Hydrogen in a spherical cavity with a Robin wall: local-energy bounds

In atomic units, H = −½∇² − 1/r acts in the 3D continuum region r < 1, with ∂ψ/∂r = −0.25ψ at r = 1. Bound E, the lowest level with ℓ = 0, from both sides. Levels are counted within that sector.

Bounds are rounded outwards (lower ones down, upper ones up). Gaps come from the printed numbers.

Put r = x and write the radial function as f(x). On 0 < x < 1,
  Hf = [−x f″ − 2f′ − 2f]/(2x).
The boundary condition is f′(1) = −(1/4)f(1). If f > 0 inside, E lies between the extremes of the local energy e = Hf/f (Barta). For e to stay finite, f needs f′(0) = −f(0) (the cusp).

For f = a₀ + a₁x + a₂x² that means a₀ + a₁ = 0 and a₀ + 5a₁ + 9a₂ = 0, so f = 9 − 9x + 4x². Then e = (−3 − 4x)/(9 − 9x + 4x²), which is least at x = 1 and greatest at x = 0, so −1.75 ≤ E ≤ −1/3.

Degree 4 allows:
  f = 31 − 31x + 23x² − 9x³ + 2x⁴,
  f′ = −31 + 46x − 27x² + 8x³,
  f″ = 46 − 54x + 24x²,
  2x·Hf = −76x + 62x² − 22x³ − 4x⁴,
  e = (−38 + 31x − 11x² − 2x³)/(31 − 31x + 23x² − 9x³ + 2x⁴).
Expand both polynomials in x^j(1 − x)^(4 − j):
j | numerator | denominator | ratio
0 | −38 | 31 | −1.2258
1 | −121 | 93 | −1.3011
2 | −146 | 116 | −1.2586
3 | −83 | 68 | −1.2206
4 | −20 | 16 | −1.2500
The denominators are positive, so f has no other zero and e is a weighted mean of the ratios. Rows 1 and 3, rounded outwards, prove −1.3011 ≤ E ≤ −1.2205. Subdivision sharpens that to −1.2641 ≤ E ≤ −1.2258, with e least near x = 0.35.

Degree 7 does better:
  f = 3519 − 3519x + 2638x² − 1172x³ + 445x⁴ − 123x⁵ + 27x⁶ − 3x⁷,
  f′ = −3519 + 5276x − 3516x² + 1780x³ − 615x⁴ + 162x⁵ − 21x⁶,
  f″ = 5276 − 7032x + 5340x² − 2460x³ + 810x⁴ − 126x⁵,
  2x·Hf = −8790x + 8788x² − 6556x³ + 2800x⁴ − 888x⁵ + 114x⁶ + 6x⁷,
  e = (−4395 + 4394x − 3278x² + 1400x³ − 444x⁴ + 57x⁵ + 3x⁶)/(3519 − 3519x + 2638x² − 1172x³ + 445x⁴ − 123x⁵ + 27x⁶ − 3x⁷).
Expand both polynomials in x^j(1 − x)^(7 − j):
j | numerator | denominator | ratio
0 | −4395 | 3519 | −1.248934
1 | −26371 | 21114 | −1.248982
2 | −69209 | 55423 | −1.248741
3 | −102905 | 82398 | −1.248877
4 | −93569 | 74922 | −1.248886
5 | −52040 | 41674 | −1.248740
6 | −16406 | 13137 | −1.248839
7 | −2263 | 1812 | −1.248896
Rows 1 and 5 prove −1.248982 ≤ E ≤ −1.248740. Subdivision sharpens that to −1.248940 ≤ E ≤ −1.248825, with e least near x = 0.04.

The next level in the sector is Δ ≈ 8.67 higher. Polynomials fitted to flatten e about a numerical solution's energy, checked exactly, give:
degree | lower | upper | gap/Δ | seconds
4 | −1.263 | −1.235 | 0.0032 | 0.006
6 | −1.24893 | −1.24876 | 2.0e-5 | 0.01
8 | −1.24884806 | −1.24884756 | 5.8e-8 | 0.01

At E ≈ −1.249 the eigenfunction's series begins 1 − x + 0.750x² − 0.333x³ + 0.127x⁴ − 0.0362x⁵, and f/3519 begins 1 − x + 0.750x² − 0.333x³ + 0.126x⁴ − 0.0350x⁵. The printed f of degree 7 has ⟨r⟩ ≈ 0.7034, against 0.7034 for the eigenfunction (both uncertified). Its bounds are 1.3e-5 Δ apart, while its mean energy agrees with E to 1e-8 Δ.

The sector's lowest level of H + g/r is concave in g, with slope ⟨1/r⟩. Local-energy bounds put it above −1.0810 at g = 0.1, above −1.4188 at g = −0.1 and below −1.2488 at g = 0. The two chords give 1.678 ≤ ⟨1/r⟩ ≤ 1.700.